Exactly solvable pieces for the spin-1/2 Heisenberg model on a bond-depleted checkerboard lattice, J = (3/4, 1/2, 1)

Spins 1/2 sit on an infinite checkerboard lattice with 1/3 of its bonds removed. Its 2D cell has four sites (A, B1, B2, C), and B1(0,−1) is B1 shifted by (0,−1) cells. Each cell's eight bonds form three symmetry classes:
class 1, J₁ = 3/4: A–B1, A–B1(0,−1), A–B2, A–B2(−1,0) (making a connected net)
class 2, J₂ = 1/2: A–C, A–C(−1,−1) (making chains)
class 3, J₃ = 1: B1–B2, B1–B2(−1,1) (making chains)
H = Σ J Sᵢ·Sⱼ counts each bond once, with ħ = 1. Bound the ground-state energy per site, e.

Decimal bounds are rounded outwards (lower ones down, upper ones up). Gaps and percentages come from the printed numbers.

Let cₖ be the mean of ⟨S·S⟩ over class k. The classes have 1, 1/2 and 1/2 bonds per site, so e = (3/4)c₁ + (1/4)c₂ + (1/2)c₃. An operator inequality on a small piece, averaged over its symmetry copies, constrains c₁, c₂ and c₃ in any state. Minimizing e under such constraints gives a lower bound. A piece's sites are numbered as listed, and a sum of spins shares its letter with its quantum number.

Single bonds allow −3/4 ≤ c₁, c₂, c₃ ≤ 1/4, so e ≥ −9/8, with the optimum c = (−3/4, −3/4, −3/4).

Stars.
(a) On the four-arm star {A, B1, B2, C, C(−1,−1)}, K = S₂+S₃+S₄+S₅ and T = S₁+K give S₁·K = (1/2)T(T+1) − (1/2)K(K+1) − 3/8, with minimum −3/2 at (K, T) = (2, 3/2) (next −1 at (1, 1/2), then 0 at (0, 1/2)). Its bonds 1–2, 1–3 (class 1) and 1–4, 1–5 (class 2) give 2c₁ + 2c₂ ≥ −3/2, which the last optimum's −3 violates.
(b) The four-arm star {B1, A, B2, A(0,1), B2(−1,1)} has the levels of (a). Its bonds 1–2, 1–4 (class 1) and 1–3, 1–5 (class 3) give 2c₁ + 2c₃ ≥ −3/2, which the last optimum's −3 violates.
By (a) and (b), e = (1/8)(2c₁ + 2c₂) + (1/4)(2c₁ + 2c₃) ≥ −3/16 − 3/8 = −9/16, now at c = (−1/4, −1/2, −1/2).

Simplices.
(c) On the triangle {A, B1, B2}, T = S₁+S₂+S₃ gives S₁·S₂ + S₁·S₃ + S₂·S₃ = (1/2)T(T+1) − 9/8, with minimum −3/4 at T = 1/2 (next 3/4 at 3/2). Its bonds 1–2, 1–3 (class 1) and 2–3 (class 3) give 2c₁ + c₃ ≥ −3/4, which the last optimum's −1 violates.
The new optimum also rests on pieces of an earlier kind.
(d) On the two-arm star {A, C, C(−1,−1)}, K = S₂+S₃ and T = S₁+K give S₁·K = (1/2)T(T+1) − (1/2)K(K+1) − 3/8, with minimum −1 at (K, T) = (1, 1/2) (next 0 at (0, 1/2), then 1/2 at (1, 3/2)). Its two bonds of class 2 give 2c₂ ≥ −1, which the last optimum's −1 just meets.
(e) The two-arm star {B1, B2, B2(−1,1)} has the levels of (d). Its two bonds of class 3 give 2c₃ ≥ −1, which the last optimum's −1 just meets.
By (d), (e) and (c), e = (1/8)(2c₂) + (1/16)(2c₃) + (3/8)(2c₁ + c₃) ≥ −1/8 − 1/16 − 9/32 = −15/32, now at c = (−1/8, −1/2, −1/2).

Pieces with weighted inner bonds.
(f) On the tailed triangle {B1, B2(−1,1), A, B2}, K = S₃+S₄, L = S₂+K and T = S₁+L give 2S₁·L + S₃·S₄ = T(T+1) − L(L+1) + (1/2)K(K+1) − 3/2, with minimum −9/4 at (K, L, T) = (0, 1/2, 0) and (1, 3/2, 1) (next −5/4 at (1, 1/2, 0)). Its bonds 1–3, 3–4 (class 1) and 1–2, 1–4 (class 3), counted with their weights, give 3c₁ + 4c₃ ≥ −9/4, which the last optimum's −19/8 violates.
(g) On the 7-site piece {A, C, C(−1,−1), B1, B2, B1(0,−1), B2(−1,0)}, K = S₄+S₅, L = S₆+S₇, M = S₂+S₃+K+L and T = S₁+M give 2S₁·M + S₆·S₇ + S₄·S₅ = T(T+1) − M(M+1) + (1/2)L(L+1) + (1/2)K(K+1) − 9/4, with minimum −7/2 at (K, L, M, T) = (0, 0, 1, 1/2), (0, 1, 2, 3/2) and (1, 1, 3, 5/2) (next −5/2 at (0, 1, 1, 1/2) and (1, 1, 2, 3/2)), up to swapping like groups of sites. Its bonds 1–4, 1–5, 1–6, 1–7 (class 1), 1–2, 1–3 (class 2) and 4–5, 6–7 (class 3), counted with their weights, give 8c₁ + 4c₂ + 2c₃ ≥ −7/2, which the last optimum's −4 violates.
By (e), (f) and (g), e = (1/48)(2c₃) + (1/12)(3c₁ + 4c₃) + (1/16)(8c₁ + 4c₂ + 2c₃) ≥ −1/48 − 3/16 − 7/32 = −41/96, now at c = (−1/12, −11/24, −1/2).

Trial states give upper bounds.
Point the spins in a plane, with A at 0°, B1 at 105°, B2 at 240°, C at 180° in every cell. Then c₁ = (1/8)cos 105° + (1/8)cos 120°, c₂ = (1/4)cos 180° and c₃ = (1/4)cos 135°, so e ≤ −0.2220.
Put B2 and C down and A and B1 up in every cell. Then 2 of 4, 2 of 2 and 2 of 2 bonds are antiparallel, so c = (0, −1/4, −1/4) and e ≤ −3/16 = −0.1875.
On each antiparallel bond, with i up and j down, now apply exp(−2iθ SˣᵢSʸⱼ), and write s = sin θ, u = cos θ. These gates commute, and a partner of spin S shortens a site's mean spin by u^(2S). Summing 2S over a site's partners gives m = 4 (A, B2) and 2 (B1, C). With g = uᵐ⁻¹, a gated bond's ⟨S·S⟩ is multiplied by gᵢgⱼ + s(gᵢ + gⱼ), and any other's by u^(2S) for each partner that its ends don't share:
  c₁ = (1/8)u⁴ − (1/8)u⁶ − (1/4)su³
  c₂ = −(1/4)u⁴ − (1/4)su − (1/4)su³
  c₃ = −(1/4)u⁴ − (1/4)su − (1/4)su³
At s = 0.39, c ≈ (−0.0625, −0.3456, −0.3456) and e ≤ −0.3060.
Or isolate the bond {A, C} and the bond {B1, B2}, repeated in every cell. Rotation-averaged ground states make all other bonds vanish. So e ≤ (−3/8 − 3/4)/4 = −9/32 = −0.28125.

Each row keeps the pieces above it, except in the last column. Gaps run from the exact fractions above to the −0.3060 of the gated state, relative to its magnitude.
pieces added | inequalities kept for these pieces (the strongest for each left side) | e ≥ | gap | e ≥ from these and single bonds
single bonds | 6 | −1.1250 | 268% | −1.1250
stars | 10 | −0.5625 | 84% | −0.5625
simplices | 1 | −0.4688 | 53% | −0.5625
pieces with weighted inner bonds | 17 | −0.4271 | 40% | −0.4279
The last column also rests on:
  4c₁ + 4c₂ + c₃ ≥ −11/4, from weights 2 (1–2, 1–3, 1–4, 1–5) and 1 (4–5) on the 5-site piece {A, C, C(−1,−1), B1, B2}
  for simplices, e = (1/4)c₂ + (1/8)c₃ + (3/8)(2c₁ + c₃) ≥ −3/16 − 3/32 − 9/32 = −9/16
  for pieces with weighted inner bonds, e = (5/52)(3c₁ + 4c₃) + (1/104)(4c₁ + 4c₂ + c₃) + (11/208)(8c₁ + 4c₂ + 2c₃) ≥ −45/208 − 11/416 − 77/416 = −89/208
Of the inequalities kept in all rows together, 20 aren't printed above, as no bound in the table needs them.

So −0.4271 ≤ e ≤ −0.3060. The gated state leaves slack 0.3088 in (e), 0.6801 in (f) and 0.9264 in (g). Multiplied by 1/48, 1/12 and 1/16, that is 5%, 47% and 48% of the gap of 0.1211. With e ≤ −0.3060, single bonds and the lettered inequalities force −0.388 ≤ c₁ ≤ 0.092; −0.500 ≤ c₂ ≤ 0.126; −0.500 ≤ c₃ ≤ 0.026.

Varying J₁ alone also uses:
  8c₁ + 2c₃ ≥ −5/2, from weights 2 (1–2, 1–3, 1–4, 1–5) and 1 (2–3, 4–5) on the bow tie {A, B1, B2, B1(0,−1), B2(−1,0)}
  6c₁ + 4c₃ ≥ −5/2, from weights 2 (1–2, 1–3, 1–4, 1–5) and 1 (2–3, 4–5) on the bow tie {B1, A, B2, A(0,1), B2(−1,1)}
The bound is then a broken line:
J₁ | optimal c | e ≥
0 to 1/2 | (−1/16, −1/2, −1/2) | −3/8 − (1/16)J₁
1/2 to 17/16 | (−1/12, −11/24, −1/2) | −35/96 − (1/12)J₁
17/16 to 2 | (−1/4, −1/4, −1/4) | −3/16 − (1/4)J₁